Thermal correlation of the spin-½ anisotropic XY model in a field on the CdSO₄ net with two types of bond at T = 12

The infinite CdSO₄ net has sites A and B in each cell (x,y,z). With a bare letter meaning cell 0, the bonds of type 1 are the translates of A–A(0,1,0), A–B and B–B(1,0,0); those of type 2 are the translates of A–B(0,0,−1). Each site has Pauli matrices X, Y, Z, and H is the sum of −2 XᵢXⱼ − YᵢYⱼ over bonds of type 1, XᵢXⱼ + (1/2) YᵢYⱼ over bonds of type 2 and −Zᵢ over sites. Bound ⟨X₁X₂⟩, where spin 1 is on A and spin 2 is on A(0,1,0), in any equilibrium state at temperature T = 12 that has all of H's symmetries.

Bounds are rounded outwards (lower ones down, upper ones up), unless marked "about". Gaps come from the printed numbers.

In equilibrium no local operator a can lower the free energy, which gives the energy–entropy balance ⟨a†[H,a]⟩/T ≥ ⟨a†a⟩ ln(⟨a†a⟩/⟨aa†⟩). The right side is convex, and so at least its tangent (1 + t)⟨a†a⟩ − c⟨aa†⟩ whenever c ≥ eᵗ.

Number the nearby sites 3 = A(0,−1,0), 4 = B, 5 = B(0,0,−1), 6 = A(0,2,0), 7 = B(0,1,0), 8 = B(0,1,−1). Then [H, X₁] = 2iZ₁Y₂ + 2iZ₁Y₃ + 2iZ₁Y₄ − iZ₁Y₅ − 2iY₁ and [H, Z₁] = 4iY₁X₂ + 4iY₁X₃ − 2iX₁Y₂ − 2iX₁Y₃ + 4iY₁X₄ − 2iX₁Y₄ − 2iY₁X₅ + iX₁Y₅, and so on. Symmetry, with complex conjugation, reduces the averages needed below to m₁ = ⟨X₁X₂⟩, m₂ = ⟨Z₁⟩, m₃ = ⟨Y₁Y₂⟩, m₄ = ⟨Y₁Y₄⟩, m₅ = ⟨Y₁Y₅⟩, m₆ = ⟨X₁X₄⟩, m₇ = ⟨X₁X₅⟩, m₈ = ⟨X₂X₃⟩, m₉ = ⟨X₂X₄⟩, m₁₀ = ⟨X₂X₅⟩, m₁₁ = ⟨Z₁Z₂⟩, m₁₂ = ⟨Y₂Y₃⟩, m₁₃ = ⟨Y₂Y₄⟩ and m₁₄ = ⟨Y₂Y₅⟩. Each inequality is scaled to whole numbers.

For a lower bound:
a = −iY₂ + X₁Z₂ has ⟨a†a⟩ = 2 − 2m₁, ⟨aa†⟩ = 2 + 2m₁ and ⟨a†[H,a]⟩ = −8 + 16m₁ + 4m₂ + 4m₃ + 4m₄ − 2m₅ + 8m₆ − 4m₇ − 8m₈ − 8m₉ + 4m₁₀, and with t = 1/2, c = 5/3 gives −2 + 46m₁ + 2m₂ + 2m₃ + 2m₄ − m₅ + 4m₆ − 2m₇ − 4m₈ − 4m₉ + 2m₁₀ ≥ 0.
The positive operator (1 + X₂X₄)(1 − X₁X₄) gives 1 − m₁ − m₆ + m₉ ≥ 0.
The positive operator (1 + X₂X₃)(1 + X₁X₃) gives 1 + 2m₁ + m₈ ≥ 0.
Added with weights 1, 4, 4, these make 6 + 50m₁ + 2m₂ + 2m₃ + 2m₄ − m₅ − 2m₇ + 2m₁₀ ≥ 0. As no m exceeds 1 in size, m₁ ≥ −17/50, about −0.340.

For an upper bound:
a = −iY₂ − X₁Z₂ − iY₁ − Z₁X₂ has ⟨a†a⟩ = 4 + 4m₁ + 4m₃ − 4m₁₁, ⟨aa†⟩ = 4 − 4m₁ + 4m₃ + 4m₁₁ and ⟨a†[H,a]⟩ = 16 + 32m₁ + 24m₃ + 8m₄ − 4m₅ + 16m₆ − 8m₇ + 16m₈ + 16m₉ − 8m₁₀ − 16m₁₁ + 8m₁₂ + 8m₁₃ − 4m₁₄, and with t = 3/2, c = 9/2 gives 28 − 76m₁ + 30m₃ + 2m₄ − m₅ + 4m₆ − 2m₇ + 4m₈ + 4m₉ − 2m₁₀ + 80m₁₁ + 2m₁₂ + 2m₁₃ − m₁₄ ≥ 0.
a = −iY₂ − X₁Z₂ + iY₁ + Z₁X₂ has ⟨a†a⟩ = 4 + 4m₁ − 4m₃ + 4m₁₁, ⟨aa†⟩ = 4 − 4m₁ − 4m₃ − 4m₁₁ and ⟨a†[H,a]⟩ = 16 + 32m₁ + 16m₂ − 8m₃ + 8m₄ − 4m₅ + 16m₆ − 8m₇ + 16m₈ + 16m₉ − 8m₁₀ + 16m₁₁ − 8m₁₂ − 8m₁₃ + 4m₁₄, and with t = 3/2, c = 9/2 gives 28 − 76m₁ + 4m₂ − 26m₃ + 2m₄ − m₅ + 4m₆ − 2m₇ + 4m₈ + 4m₉ − 2m₁₀ − 80m₁₁ − 2m₁₂ − 2m₁₃ + m₁₄ ≥ 0.
Added with weights 1, 1, these make 56 − 152m₁ + 4m₂ + 4m₃ + 4m₄ − 2m₅ + 8m₆ − 4m₇ + 8m₈ + 8m₉ − 4m₁₀ ≥ 0. As no m exceeds 1 in size, m₁ ≤ 51/76, about 0.671.

Imposing this for every a on k connected sites, at 12 equally spaced t up to ±0.6875, with stationarity and positive density matrices on k + 1 sites, is a semidefinite program. Gaps are relative to the last interval's midpoint, 0.200.
k | shapes of k sites | unknown averages | m₁ ≥ | m₁ ≤ | gap | time
1 | 1 | 10 | −0.770 | 1.000 | 885% | 0.06 s
2 | 3 | 48 | 0.023 | 0.406 | 192% | 0.4 s
3 | 4 | 475 | 0.085 | 0.314 | 115% | 9 s

At k = 3, the range is [−0.980, 0.980] without the balance inequalities, [0.077, 0.973] with only the negative t, [0.077, 0.315] with only the positive t, and [0.083, 0.338] with four t up to ±0.5625. Leaving out stationarity gives [0.083, 0.316]. At other temperatures, with the t spaced to suit, it is [0.036, 0.048] at T = 48, [0.063, 0.109] at T = 24, [0.055, 0.861] at T = 6 and [−0.060, 0.976] at T = 3.